Casimir bounds for spins 5/2 on a triangular prism

All 6 sites have spin s = 5/2. H = Σ J Sᵢ·Sⱼ over 9 bonds:
J = 2 on 1–4, 2–5, 3–6
J = 1 on 1–2, 1–3, 2–3, 4–5, 4–6, 5–6
Bound E₀, the lowest of its 46,656 energies, by splitting H into solvable pieces.

Bounds are rounded outwards (lower ones down, upper ones up). Gaps, the slack and its shares come from the printed numbers.

If H is a sum of pieces, E₀ is at least the sum of their lowest eigenvalues. S(A) sums the spins on the sites A, so S(A)² = Σ s(s+1) + 2Σ Sᵢ·Sⱼ. Two such spins of sizes a and b, coupled to c (written a ⊗ b → c), have S(A)·S(B) = [c(c+1) − a(a+1) − b(b+1)]/2. Images are under the 12 symmetries generated by (2 3)(5 6), (1 2)(4 5) and (1 4)(2 5)(3 6).

Minimizing each bond, E₀ ≥ −6×(5/2)×(5/2 + 1) − 3×2×(5/2)×(5/2 + 1) = −105. That would need S₁·S(2,3,4) = −3×8.75 = −26.25, below its minimum −21.25.

A star is a site with some of its neighbours. A linear program shares the couplings among stars:
  0.5 S₁·S(2,4) ≥ −0.5×(5/2)×(5 + 1) = −7.5 [12 images]
Pairs in several pieces get their full J: 2×0.5 = 1 on 1–2; 4×0.5 = 2 on 1–4 (and pairs equivalent by symmetry). So E₀ ≥ −12×7.5 = −90. No weights do better: ⟨Sᵢ·Sⱼ⟩ = −6.25 on 1–2, 1–3, 2–3, 4–5, 4–6, 5–6; −8.75 on 1–4, 2–5, 3–6 obeys all such inequalities at this energy. But it makes S(1,2,3)² = 26.25 + 2×(−3×6.25) = −11.25, below its minimum 0.75.

Adding triangles:
  0.5 S(1,2,3)² ≥ 0.5×(1/2)×(3/2) = 0.375; likewise S(4,5,6)²
  2 S₁·S₄ ≥ −2×(5/2)×(5/2 + 1) = −17.5; likewise S₂·S₅ and S₃·S₆
Subtract the squares' s(s+1) terms, 3×8.75 = 26.25. So E₀ ≥ 2×0.375 − 3×17.5 − 26.25 = −78. Bicliques such as S(1,5)·S(2,4) gain nothing.

S(A)², S(B)² and S(A)·S(B) commute, so mixed pieces are solvable too, bonded or not:
  (6/17) S₁·S(2,3,4) + (15/187) S(2,3,4)² is least at 5/2 ⊗ 11/2 → 3: (6/17)×(−65/4) + (15/187)×(143/4) = −195/68 [6 images]
  −(30/187) S₁·S(5,6) + (25/374) S(5,6)² is least at 5/2 ⊗ 3 → 11/2: −(30/187)×(15/2) + (25/374)×12 = −75/187 [6 images]
  (22/17) S₁·S₄ ≥ −(22/17)×(5/2)×(5/2 + 1) = −385/34; likewise S₂·S₅ and S₃·S₆
Pairs in several pieces get their full J: 2×6/17 + 30/187 + 25/187 = 1 on 1–2; 22/17 + 2×6/17 = 2 on 1–4; 2×30/187 − 2×30/187 = 0 on 1–5 (and pairs equivalent by symmetry). Subtract the squares' s(s+1) terms, (420/187)×(35/4) = 3675/187. So E₀ ≥ −6×195/68 − 6×75/187 − 3×385/34 − 3675/187 = −1245/17.

Any state's mean energy bounds E₀ from above. A collinear state with 2, 3, 4 down frustrates 2–3, 5–6 and gives −3×12.5 − 4×6.25 + 2×6.25 = −50. In a coupled state Sᵢ acts as gᵢS(A) (projection theorem), with g = 1 at first. Joining A to B adds the energy K times the product S(A)·S(B), where K = Σ J gᵢgⱼ over the bonds between them:
  Align S(1,6) to 5: g = 1/2.
  Align S(3,4) to 5: g = 1/2.
  S₂ with S₅, 5/2 ⊗ 5/2 → 0: product (0 − 8.75 − 8.75)/2 = −8.75, K = 2, energy −17.5.
  S(1,6) with S(3,4), 5 ⊗ 5 → 0: product (0 − 30 − 30)/2 = −30, K = 2×1×(1/2)×(1/2) + 2×2×(1/2)×(1/2) = 1.5, energy −45.
So E₀ ≤ −17.5 − 45 = −62.5, with S = 0.

method | certified E₀ | relative gap to −68.759
9 bonds | ≥ −105.000 | 53%
+ 24 stars | ≥ −90.000 | 31%
+ 2 triangles | ≥ −78.000 | 13%
+ 3 bicliques | ≥ −78.000 | 13%
15 pieces as above | ≥ −73.236 | 6.5%
SDP, ⟨O†O⟩ ≥ 0 for O linear in the spins (3 moments, <0.1 s) | ≥ −78.751 | 15%
SDP, O quadratic (20 moments, <0.1 s) | ≥ −69.926 | 1.7%
collinear | ≤ −50.000 | 27%
coupled | ≤ −62.500 | 9.1%
diagonalization (blocks ≤ 609, 0.3 s) | −68.760 to −68.759 | 0

Uncertified ⟨Sᵢ·Sⱼ⟩, averaged over images, in the ground state (coupled state in brackets): −3.40 (−2.50) on 1–2, −8.06 (−7.92) on 1–4. The last split's slack, −68.759 + 73.236 = 4.477, divides among its pieces by how far their means in that state (from unrounded correlations) exceed their minima:
piece | mean | minimum | share with images
(22/17) S₁·S₄ | −10.43 | −385/34 | 60%
(6/17) S₁·S(2,3,4) + (15/187) S(2,3,4)² | −2.704 | −195/68 | 22%
−(30/187) S₁·S(5,6) + (25/374) S(5,6)² | −0.265 | −75/187 | 18%

Diagonalization finds S = 0 for the ground state. It puts other total spins, led by 1, above −67.112, so at least 1.647 higher.